Stark shift of 1,3-dichlorobenzene at 40 kV/cm

Treat 1,3-dichlorobenzene (SMILES Clc1cccc(Cl)c1) as a rigid rotor with principal axes a, b and c, ignoring nuclear spin. Its calculated dipole (B3LYP/def2-SVPD) is 1.69 D along the b axis. With no angular momentum about the field, a state is a function of the field's direction n = (x, y, z) in the frame (a, b, c). In GHz, with its rounded rotational constants, a coupling of 0.5034 per D·kV/cm and L = −i n×∇ on the unit sphere,

H = 2.81 L_x² + 0.851 L_y² + 0.653 L_z² − 34y.

Bound its lowest eigenvalue E, and how well 40 kV/cm orients the dipole. All claims are about this model, not about experiment.

Bounds, including derived ones and any figure marked "at least", are rounded outwards (lower ones down, upper ones up). Gaps and percentages come from the printed bounds.

The field term alone gives E ≥ −34. To use the kinetic energy, take Barta's bound E ≥ min Hψ/ψ with ψ = exp(k·n). The linear part of this local energy is (3.463k_y − 34)y, when k_x = k_z = 0, and the rest is −2.81(n×k)_x² − 0.851(n×k)_y² − 0.653(n×k)_z². Cancelling the linear part, with k ≈ (0, 9.82, 0), proves E ≥ −271, worse than before. The better choice k = (0, 2.3, 0) has

Hψ/ψ ≈ −26.035y − 3.454x² − 14.865z².

Add 14.87(x² + y² + z² − 1), which is zero, and complete the squares:

11.42x² + 14.87(y − 0.8754)² + 0.0051z² − 26.266.

Done in exact fractions, this gives E ≥ −26.27.

From above, k = (0, 3, 0) has |⟨n⟩| = coth 2|k| − 1/(2|k|) = 0.833346, with |k| = 3.00000, and energy (0.833346/3.00000)(1.7315·3² − 34·3). Hence E ≤ −24.00.

For a convergent ladder, keep the spherical harmonics up to J, and within the rest replace the field term by its minimum, −34. That lowers H and leaves only shell J + 1 coupled; higher shells lie above 0.653(J + 2)(J + 3) − 34. At J = 0 the coupled levels solve E = −34²/[3(−30.54 − E)], the rest of shell 1 lies at −32.50 and −30.34, and the bound is the least of all these.

J | lower | Ritz (upper) | gap/|E| | time
0 | −41 | 0 | 168% | 4 ms
1 | −36 | −17 | 78% | 4 ms
2 | −31.7 | −22.8 | 36% | 6 ms
3 | −27.1 | −24.0 | 13% | 7 ms
4 | −24.58 | −24.34 | 0.98% | 7 ms
5 | −24.405 | −24.389 | 0.066% | 7 ms
6 | −24.39573 | −24.39484 | 0.0036% | 10 ms
7 | −24.395293 | −24.395251 | 0.00017% | 20 ms
8 | −24.395276 | −24.395274 | 8.2×10⁻⁶% | 20 ms

So the exponentials miss E by 7.7% from below and 1.6% from above, and the ladder passes them at J = 4 and J = 4. Second-order perturbation theory, −(34²/3.463)/3 = −111.3, is too low by at least 86. Harmonic libration about the field, with quanta 6.664 and 13.82, gives half their sum less 34, or −23.76, too high by at least 0.63.

E is concave in the field, and its slope against the relative field is −34⟨cos⟩, for the angle between dipole and field. At 39.6 and 40.4 kV/cm it is at least −24.10681 and −24.68401, against at most −24.39527 midway. So (−24.10681 + 24.39527)/0.01 ≤ 34⟨cos⟩ ≤ (−24.39527 + 24.68401)/0.01, and for 1,3-dichlorobenzene ⟨cos⟩ lies in [0.84841, 0.84924]. The next eigenvalue of this H, 1.504 above E without a field, lies in [−17.89033, −17.89029] by the last row's matrices, which is 6.50494 to 6.50499 above it.

Gaps and ratios use the printed bounds unless stated. Intermediate decimals and uncertified values are each rounded from full precision. The comparisons with E use the table's best bounds, which are tighter than the worked exponentials'.